Bound states of a waveguide dead end with one lead

· · A B · · ·
· · C D E F G
· · · H · · I
· · J K L · ·
· · M N · · ·
O P Q · · · ·
↓ · · · · · ·

The lettered columns are 3, 3, 3, 3, 2, 3 and 2 wide, and the rows, from the top, 2, 3, 2, 2, 2 and 2 high. The arrow continues its row or column to infinity. With hard walls, bound the eigenvalues λₙ of −∇² below the continuum.

Bounds are rounded outwards (lower ones down, upper ones up). Gaps and binding energies come from the printed numbers.

The lead is 3 wide, so the continuum's edge is π²/9 = 1.096623. Hersch's method gives each shared border its own number p, and adds p∫ψ² over that border to the energy on one side and −p∫ψ² on the other, which changes nothing in total. Each piece then separates into intervals with these Robin coefficients at their ends (∞ at walls), and λ₁ is at least the lowest piece's level. The table gives each interval's two coefficients and its ground state, with rounded constants and coordinates measured within the piece, and adds up the exact levels, each rounded down.

piece | x ends: ground state | y ends: ground state | level ≥
A | (∞, −0.11): sin(0.442x) | (−0.27, ∞): sin(0.561(2−y)) | 0.195 + 0.314 = 0.509
B | (0.11, ∞): sin(0.586(3−x)) | (−0.38, ∞): sin(0.414(2−y)) | 0.342 + 0.171 = 0.513
C | (∞, −0.25): sin(0.282x) | (∞, 0.27): sin(0.654y) | 0.079 + 0.427 = 0.506
D | (0.25, 0.76): sin(0.490(3−x) + 0.57) | (0.69, 0.38): cos(0.519y − 0.93) | 0.240 + 0.269 = 0.509
E | (−0.76, 0.76): exp(−0.76x) | (∞, ∞): sin(πy/3) | −0.578 + 1.096 = 0.518
F | (−0.76, 0.65): cosh(0.761(3−x) + 1.3) | (∞, ∞): sin(πy/3) | −0.580 + 1.096 = 0.516
G | (−0.65, ∞): sinh(0.489(2−x)) | (1.41, ∞): sin(0.864(3−y)) | −0.239 + 0.746 = 0.507
H | (∞, ∞): sin(πx/3) | (−0.03, −0.69): cosh(0.764y − 0.039) | 1.096 − 0.584 = 0.512
I | (∞, ∞): sin(πx/2) | (∞, −1.41): sinh(1.40y) | 2.467 − 1.959 = 0.508
J | (∞, −0.47): sinh(0.385x) | (0.04, ∞): sin(0.810(2−y)) | −0.149 + 0.656 = 0.507
K | (0.47, 1.41): sin(0.607(3−x) + 0.41) | (0.29, 0.03): cos(0.372y − 0.66) | 0.369 + 0.138 = 0.507
L | (−1.41, ∞): sinh(1.40(2−x)) | (∞, ∞): sin(πy/2) | −1.959 + 2.467 = 0.508
M | (∞, 0.07): sin(0.565x) | (0.64, −0.04): cos(0.439y − 0.97) | 0.318 + 0.192 = 0.510
N | (−0.07, ∞): sin(0.475(3−x)) | (∞, −0.29): sin(0.538y) | 0.225 + 0.289 = 0.514
O | (∞, −0.83): sinh(0.818x) | (0.77, ∞): sin(1.09(2−y)) | −0.669 + 1.193 = 0.524
P | (0.83, −1.39): cosh(1.39x + 0.69) | (∞, ∞): sin(πy/2) | −1.933 + 2.467 = 0.534
Q | (1.39, ∞): sin(0.862(3−x)) | (∞, −0.64): sinh(0.471y) | 0.743 − 0.223 = 0.520

The lead at O, with p = −0.77, has π²/9 − 0.77² ≥ 0.503. So λ₁ ≥ 0.503.

Cutting off a lead 1.5 widths down with a Robin wall of coefficient κ leaves a tail that costs at least its threshold minus κ². So λₙ is at least the smaller of that and the cut region's n-th level, which finite elements bound by Lehmann–Goerisch. The same functions, with tails that decay at the rate κ, give upper bounds. Binding is the edge minus the upper bound.

n | κ | lower | upper | binding/edge | gap/binding
1 | 0.7357 | 0.555224 | 0.555235 | 49.4% | 0.0020%
2 | 0.6311 | 0.698157 | 0.698169 | 36.3% | 0.0030%
3 | 0.2065 | 1.05392 | 1.05397 | 3.89% | 0.12%

Neumann cuts at the arrows' tails leave level 4 at or above 1.183, so exactly three levels lie below the edge. The maps give the trial probabilities in percent (uncertified), with the sign of ψ, or ± where both signs matter.

n = 1, with under 1% in the lead:
 ·  ·  8 12  ·  ·  ·
 ·  · 22 50  3 <1 <1
 ·  ·  ·  4  ·  · <1
 ·  · <1  1 <1  ·  ·
 ·  · <1 <1  ·  ·  ·
<1 <1 <1  ·  ·  ·  ·

n = 2, with under 1% in the lead (rounding makes the sum 99%):
  ·   ·  <1  <1   ·   ·   ·
  ·   ·  −1  −1  <1  <1  <1
  ·   ·   ·  +4   ·   ·  <1
  ·   · +17 +32  <1   ·   ·
  ·   · +23 +19   ·   ·   ·
 <1  <1  +2   ·   ·   ·   ·

n = 3, with under 1% in the lead:
  ·   · −12  −3   ·   ·   ·
  ·   · −19 ±24 +14  +6  +1
  ·   ·   · +10   ·   ·  <1
  ·   ·  −2  +3  <1   ·   ·
  ·   ·  −5  <1   ·   ·   ·
 <1  <1  −1   ·   ·   ·   ·